Delsarte–Yudin bounds for 17 particles on the sphere S⁶ with the soft-core repulsion 1/(1 + r⁶)

N = 17 classical particles lie on the unit sphere in ℝ⁷, and r is the chord between two. The energy E sums 1/(1 + r⁶) over all 136 pairs, and E₀ is its minimum. Particles may coincide.

Bounds are rounded outwards (lower ones down, upper ones up). Gaps and the slack on the trial come from the printed bounds.

Write 1/(1 + r⁶) as f(t), with t = x·y = 1 − r²/2. The zonal polynomials of S⁶ are P₁ = t, P₂ = (7t² − 1)/6, P₃ = (3t³ − t)/2, P₄ = (33t⁴ − 18t² + 1)/16, P₅ = (143t⁵ − 110t³ + 15t)/48, … By the addition theorem, each structure factor S_k = 1 + (2/17) Σ_pairs P_k(t) is a sum of squares. For h = Σ c_k P_k,
E = 144.5 c₀ − 8.5 h(1) + Σ_pairs (f − h) + 8.5 Σ_(k≥1) c_k S_k,
so E₀ ≥ 144.5 c₀ − 8.5 h(1) if h ≤ f and c₁, c₂, … ≥ 0. Numerically f = 0.197 + 0.480 P₁ + 0.521 P₂ + 0.247 P₃ − 0.100 P₄ − 0.267 P₅ − 0.206 P₆ + … The negative P₄ term rules out h = f.

Linear programs find h, and interval arithmetic proves h ≤ f. The dual optimum (uncertified) gives a particle w partners at each contact point t, and its first negative S_k shows the least degree worth trying next.
degree | t (w) with w ≥ 0.01 | f(t) | lower bound | next S_k ≤ −0.002 (k ≤ 14) | seconds
1 | −0.063 (16) | 0.094 | 12.83 | S₂ = −1.6 | 0.03
2 | −1 (1.4), 0.029 (14.6) | 0.015, 0.12 | 15.05 | S₃ = −0.62 | 0.04
3 | −0.792 (2.1), 0.046 (13.8), 1 (0.06) | 0.021, 0.126, 1 | 15.651 | – | 0.04

The best of 300 descents has, numerically, 3 kinds of site (10 + 5 + 2). Its pairs lie at t = −1 (×1), −0.809 (×5), −2/3 (×15), 0 (×80), 1/6 (×30), 0.309 (×5), where f = 0.01538, 0.02068, 0.02629, 0.1111, 0.1776, 0.2748 (at the unrounded t). Its S_k start 0, 0.015, 0.12, 1.9, 1.1, 0.70. Its verified energy gives 15.651 ≤ E₀ ≤ 16.105. Random positions average 26.81, so the correlation energy (the amount that the upper bound saves) is 10.71. Relative to the correlation energy, the gap is 31% at degree 1, 9.9% at 2 and 4.2% at 3.

A short certificate is exactly
h = 0.1669 + 0.371 P₁ + 0.338 P₂ + 0.124 P₃,
with h ≤ f proved on 15 subintervals. It has h(1) = 0.9999 against f(1) = 1, so E₀ ≥ 15.617. Its slack on the trial is 0.488. From unrounded values, the S_k supply 35.2% of that, including S₂ (8.7%) and S₃ (26.5%). The table shares out the rest, assigning the trial's pairs to the nearest local minimum of f − h.
t | P₁, P₂, P₃ | f | h | pairs | share of slack
−0.795 | −0.795, 0.571, −0.356 | 0.0212 | 0.0207 | 21 | 6.5%
0.048 | 0.048, −0.164, −0.024 | 0.1265 | 0.1263 | 115 | 58.3%
1 | 1, 1, 1 | 1.0000 | 0.9999 | 0 | 0%

The same h gives E₀ ≥ 0.08345N² − 0.49995N for every N.
N | lower | upper
15 | 11.277 | 11.555
16 | 13.364 | 13.725
17 | 15.617 | 16.105
18 | 18.038 | 18.635
19 | 20.626 | 21.388